Whole electrons as constraints: GaH⁻ as its bond stretches, (5e, 5o)

The bond length is set to r = 1.73, 3.5, 4.3 and 5.5 Å. At each point H is the Coulomb Hamiltonian of 5 electrons in the 5 active orbitals of a ²B₁ CASSCF/cc-pVDZ solution, with 14 inner orbitals (7 a₁, 1 a₂, 3 b₁, 3 b₂) kept full. This finite model is defined by its integrals in double precision, and its lower bounds say nothing about the continuum.

The active orbitals are rotated to diagonalize their Löwdin population on one side of the bond, A (Ga), assigned to A if that exceeds ½, and made natural within each side. At 5.5 Å, A has orbitals 1, 2, 3 and 4 of these (C2v labels):
1 (a₁): Ga 4sσ
2 (b₁): Ga 4pπ
3 (a₁): Ga 4pσ
4 (b₂): Ga 4pπ
5 (a₁): H 1sσ

E(r) is H's lowest doublet eigenvalue, in millihartree (mEh) from −1923.771 hartree, and the stretching energy is E(5.5 Å) − E(1.73 Å). Do the density-matrix lower bounds share out fractions of an electron, and what does it buy to forbid that?

Energy bounds are rounded outwards (lower ones down, upper ones up). The gaps and percentages that follow come from the printed numbers, and are rounded up where marked ≤.

⟨H⟩ is linear in the one- and two-electron density matrices (the moments), so its minimum under conditions that every state obeys is a lower bound, here certified in interval arithmetic. The minimizing moments are called the optimum. With annihilators a, occupations n = a†a and their total N, ⟨B†B⟩ ≥ 0 for any linear combination B of monomials aa (D), a†a† (Q) or a†a (G). For aaa (T1) or a†aa (T2), the three-electron terms cancel in ⟨B†B + BB†⟩ ≥ 0. With S_z = S = 1/2, the sum rules are ⟨X(N↑ − 3)⟩ = ⟨X(N↓ − 2)⟩ = ⟨XS₊⟩ = 0 for X = 1 or a†a.

A count K, meaning a sum of occupations with integer coefficients, has integer eigenvalues, so ⟨(K − j)(K − j − 1)⟩ ≥ 0 for every whole j. This cut is linear in the moments. It says that if ⟨K⟩ has the fractional part f, then K's variance is at least f(1 − f), where G only asks for 0.

Full CI gives a numerically exact trial state Ψ, and a stretching energy of 86.155 mEh. Each lower bound below is followed by its gap to the trial energy, as a share of that. N_A counts the active electrons on A, and is listed by its mean and variance (rounded and uncertified).
r | E ≤ | N_A in Ψ | E ≥ by DQG | its N_A | E ≥ by DQG+T1+T2 | its N_A
1.73 Å | −0.035 | 3.912, 0.383 | −0.871 (0.97%) | 3.912, 0.382 | −0.036 (≤ 0.0012%) | 3.912, 0.383
3.5 Å | 57.708 | 3.644, 0.248 | 57.030 (0.79%) | 3.644, 0.248 | 57.707 (≤ 0.0012%) | 3.644, 0.248
4.3 Å | 75.007 | 3.688, 0.218 | 74.256 (0.87%) | 3.689, 0.218 | 75.006 (≤ 0.0012%) | 3.688, 0.218
5.5 Å | 86.120 | 3.967, 0.032 | 84.246 (2.2%) | 3.968, 0.031 | 86.119 (≤ 0.0012%) | 3.967, 0.032
At 5.5 Å neither optimum clearly breaks the cut for N_A, but other counts can still be too sharp.

At 5.5 Å, Ψ has the leading weights |21101⟩ 0.947, |21002⟩ 0.032, |01121⟩ 0.020, |01022⟩ 0.00068 (digits are occupations), and the mean occupations 1.96, 1.00, 0.97, 0.04, 1.03. The DQG optimum has 1.95, 1.00, 0.97, 0.05, 1.03. A search over coefficients 0 and ±1 now adds, at first one at a time, cuts that are violated by over 0.001 (n with no arrow counts both spins). Each line describes the optimum under the cuts above it, only the first few are shown, and a sum marked ≈ was taken before rounding. From DQG, each line's cut is the best of up to six tried.

From DQG, where E ≥ 84.246:
K = n₁↓ + n₅↓ − n₁↑ has the mean 0.973 + 0.691 − 0.975 ≈ 0.689 and, from its terms' variances and covariances, the variance 0.026 + 0.214 + 0.025 + 2(0.002 − 0.024 − 0.015) ≈ 0.190, below 0.689×0.311 = 0.214 (in Ψ, 0.676 and 0.219). Imposing ⟨K(K − 1)⟩ ≥ 0 gives E ≥ 84.794, with 29% of the gap closed.
K = n₁↑ + n₂↓ + n₄↓ + n₅ − n₁↓ − n₄↑ has the mean 1.164 and the variance 0.123, below 0.164×0.836 = 0.137 (in Ψ, 1.167 and 0.140). Imposing ⟨(K − 1)(K − 2)⟩ ≥ 0 gains next to nothing.

At 3.5 Å, the orbitals are 1 [Ga 4sσ, a₁], 2 [Ga 4pπ, b₁], 3 [Ga 4pσ, a₁], 4 [Ga 4pπ, b₂] and 5 [H 1sσ, a₁], with the first 4 on A. Ψ has the leading weights |21101⟩ 0.611, |21002⟩ 0.357, |01121⟩ 0.013, |21200⟩ 0.0092, and the mean occupations 1.95, 1.00, 0.65, 0.04, 1.36. The DQG optimum has 1.95, 1.00, 0.64, 0.05, 1.36.

From DQG, where E ≥ 57.030:
K = n₂ + n₄↓ has the mean 1.0240 and the variance 0.0167, below 0.0240×0.9760 = 0.0234 (in Ψ, 1.0223 and 0.0218). Imposing ⟨(K − 1)(K − 2)⟩ ≥ 0 gives E ≥ 57.062, with 4.7% of the gap closed.
K = n₁↓ + n₂ + n₅↓ − n₁↑ has the mean 1.7169 and the variance 0.2019, below 0.7169×0.2831 = 0.2030 (in Ψ, 1.7134 and 0.2047). Imposing ⟨(K − 1)(K − 2)⟩ ≥ 0 gains next to nothing.
K = n₁↓ + n₃↓ + n₄↑ has the mean 1.2801 and the variance 0.2003, below 0.2801×0.7199 = 0.2016 (in Ψ, 1.2819 and 0.2024). Imposing ⟨(K − 1)(K − 2)⟩ ≥ 0 gives E ≥ 57.068, with 5.6% of the gap closed so far.
K = n₁↓ + n₅↓ − n₁↑ has the mean 0.7161 and the variance 0.2022, below 0.7161×0.2839 = 0.2033 (in Ψ, 0.7134 and 0.2047). Imposing ⟨K(K − 1)⟩ ≥ 0 gives E ≥ 57.076, with 6.8% of the gap closed so far.

The lower bounds after up to 22 such cuts each (at most 12 a round), with the share of each gap that the cut for N_A alone closes, and that all of them close (– if the search found none violated by over 0.001 at the start, or there was no gap):
r | DQG and cuts | N_A alone | all cuts | DQG+T1+T2 and cuts | N_A alone | all cuts
1.73 Å | −0.871 (0.97%) | – | – | −0.036 (≤ 0.0012%) | – | –
3.5 Å | 57.076 (0.73%) | – | 6.8% | 57.707 (≤ 0.0012%) | – | –
4.3 Å | 74.320 (0.80%) | – | 8.5% | 75.006 (≤ 0.0012%) | – | –
5.5 Å | 84.797 (1.5%) | – | 29% | 86.119 (≤ 0.0012%) | – | –

At 5.5 Å, DQG with cuts (4.3 s, the whole search included) is still looser than DQG+T1+T2 without (1.1 s). In this orbital space the stretching energy is at least 84.246 − (−0.035) = 84.281 mEh by DQG, and at least 86.119 − (−0.035) = 86.154 by DQG+T1+T2.